Temple and Schur bounds for Ni₃Cu₂ as a 5-site fragment of the triangular lattice

Sites 1, 3 are Cu²⁺ (s = 1/2); sites 2, 4, 5 are Ni²⁺ (s = 1). H = Σ J Sᵢ·Sⱼ over 5 bonds (model values, cm⁻¹):
J = 60 on 1–4, 3–4
J = 30 on 1–3
J = 12 on 4–5
J = −5 on 2–5
Bound E(S), the lowest energy of total spin S, and find the ground state's spin.

Bounds are rounded outwards (lower ones down, upper ones up), and the terms of Schur's sum are rounded up. Errors and differences come from the printed numbers.

With S(…) summing spins, H is H₀ = 30 S₁·S₃ + 60 S(1,3)·S₄ − 5 S₂·S₅ plus V = 12 S₄·S₅. If S(1,3), S(1,3,4) and S(2,5) have spins a, b and c, H₀ has Kambe's levels ε = −15 a(a+1) + 30 b(b+1) − 2.5 c(c+1) − 72.5. Also 12 S₄·S₅ ≥ −12×1×(1 + 1) = −24.

By Weyl, a sector's nth level is at least its nth ε − 24; ρ is this bound for n = 2. Its first Kambe state has ⟨H⟩ = η ≥ E, where each bond of V adds J × projection factors × the dot product of the groups it joins. V's squared elements w to other states follow from 6j symbols, and only nonzero ones are listed. Temple gives E ≥ η − Σw/(ρ − η) if η < ρ. The Schur complement gives E ≥ L if L < ρ and Σ w/(ε − 24 − L) ≤ η − L.

S = 2, 8 multiplets: (a, b, c) = (1, 0, 2) at ε = −117.5, (1, 1, 2) at −57.5, (1, 1, 1) at −47.5, (0, 1, 2) at −27.5, …
  η = −117.5 + 0 = −117.5, and ρ = −81.5.
  To (1, 1, 2) at −57.5: w = 12²×1 = 144
  To (1, 1, 1) at −47.5: w = 12²×1/3 = 48
  Temple: E ≥ −117.5 − 192/36 ≥ −122.84.
  Schur: L = −122.01 works, as 144/40.51 + 48/50.51 ≤ 3.555 + 0.951 = 4.506 ≤ 4.51.

S = 1, 9 multiplets: (a, b, c) = (1, 0, 1) at ε = −107.5, (1, 1, 2) at −57.5, (1, 1, 1) at −47.5, (1, 1, 0) at −42.5, …
  η = −107.5 + 0 = −107.5, and ρ = −81.5.
  To (1, 1, 2) at −57.5: w = 12²×5/9 = 80
  To (1, 1, 1) at −47.5: w = 12²×1/3 = 48
  To (1, 1, 0) at −42.5: w = 12²×4/9 = 64
  Temple: E ≥ −107.5 − 192/26 ≥ −114.89.
  Schur: L = −112.63 works, as 80/31.13 + 48/41.13 + 64/46.13 ≤ 2.57 + 1.168 + 1.388 = 5.126 ≤ 5.13.

S = 0, 4 multiplets: (a, b, c) = (1, 0, 0) at ε = −102.5, (1, 1, 1) at −47.5, (0, 1, 1) at −17.5, (1, 2, 2) at 62.5.
  η = −102.5 + 0 = −102.5, and ρ = −71.5.
  To (1, 1, 1) at −47.5: w = 12²×4/3 = 192
  Temple: E ≥ −102.5 − 192/31 ≥ −108.70.
  Schur: L = −107.8 works, as 192/36.3 ≤ 5.29 ≤ 5.3.

Diagonalization certifies −120.7460 ≤ E(2) ≤ −120.7459. Errors from that upper end, relative to η − E ≈ −117.5 + 120.7459 = 3.2459, with Schur and Ritz keeping the lowest Kambe states exactly:
  Weyl: ≥ −141.5 (639%)
  Temple: ≥ −122.84 (65%)
  1 state: ≥ −122.01 (39%), ≤ −117.5 (100%)
  2 states: ≥ −121.18 (13%), ≤ −119.92 (25%)
  3 to 5 states: ≥ −120.7467 (0.025%), ≤ −120.727 (0.58%)
  7 states: ≥ −120.7464 (0.015%), ≤ −120.7428 (0.096%)

For other spins Weyl gives E(3) ≥ −81.5 from (1, 1, 2), E(4) ≥ 38.5 from (1, 2, 2). So S = 2 is lowest, by between −112.63 + 120.7459 = 8.1159 and −107.5 + 120.746 = 13.246 cm⁻¹.